Frustrating spins 2 on a square pyramid

All 5 sites have spin s = 2. H = Σ J Sᵢ·Sⱼ over 8 bonds:
J = 1 on 1–5, 2–5, 3–5, 4–5
J = −1 on 1–2, 1–4, 3–4
J = x on 2–3
As x rises from 0, bound the first point x* at which the ground state's total spin changes.

Bounds are rounded outwards (lower ones down, upper ones up), and the intercepts and slopes of the states' lines are rounded up. Percentages come from the printed bounds.

Write H = A + xB. For x ≤ 0, Lieb–Mattis applies to the sublattices {1,2,3,4} and {5}, of spins 4×2 = 8 and 2, so S = 6. Let E be the lowest energy with S = 6, and F that of the other 10 sectors. Certified diagonalization (<0.1 s) gives, at x = 0:
S | multiplets | energy ≥ | slope ⟨B⟩ ≤
2 | 65 | −17.123 | −4.641
3 | 70 | −20.386 | −3.711
4 | 64 | −23.624 | −1.980
5 | 51 | −26.829 | 0.586
6 | 35 | −30.001 | 4.001
7 | 20 | −23.001 | 4.001
8 | 10 | −15.001 | 4.001
9 | 4 | −6.001 | 4.001
The 3 sectors left out have energy ≥ −13.864.

Split B into solvable pieces:
  S₂·S₃ ≥ −2×(2 + 1) = −6
So B ≥ −6. By Weyl, F ≥ −26.829 − 6x while E's state at x = 0 gives E ≤ −29.999 + 4.001x, so x* ≥ 3.17/10.001 ≥ 0.316.

E and F are concave, so they lie above their chords and below their states' lines ⟨A⟩ + x⟨B⟩. The spin holds while one of E's lines is under F's chords, and has changed once one of F's lines is under E's chords. A coarse scan first finds the spin changed at x = 1, so start there.
x = 1: E ≥ −26.001 with line −29.999 + 4.001x, and F ≥ −26.473 (S = 5) with line −26.683 + 0.212x.
  −29.999 + 4.001x minus F's chord is −3.17 at 0 and 0.475 at 1, so x* ≥ 1×3.17/3.645 ≥ 0.8696.
  −26.683 + 0.212x minus E's chord is 3.318 at 0 and −0.47 at 1, so x* ≤ 1×3.318/3.788 ≤ 0.8760.
x = 0.873: E ≥ −26.5081 with line −29.9999 + 4.0001x, and F ≥ −26.5005 (S = 5) with line −26.7062 + 0.2358x.
  [0, 0.873] is safe: at worst, at 0.873, −26.507 < −26.501.
  −29.9999 + 4.0001x minus F's chord is −0.0073127 at 0.873 and 0.4732 at 1, so x* ≥ 0.873 + 0.127×0.0073127/0.4805127 ≥ 0.8749.
  −26.7062 + 0.2358x minus E's chord is 0.0077534 at 0.873 and −0.4694 at 1, so x* ≤ 0.873 + 0.127×0.0077534/0.4771534 ≤ 0.8751.

So 0.8749 ≤ x* ≤ 0.8751. The width is 0.023% of the lower end, and Weyl's bound reached 36% of that end. To first order in x, S = 5 would cross at (−26.829 + 30.001)/(4.001 − 0.586) ≈ 0.929. Classical spins start to cant near 0.875. Further diagonalization finds a ground state with S = 5 at x = 0.877 and 1; S = 4 at x = 1.5; S = 3 at x = 2 and 3; S = 2 at x = 5 and 10.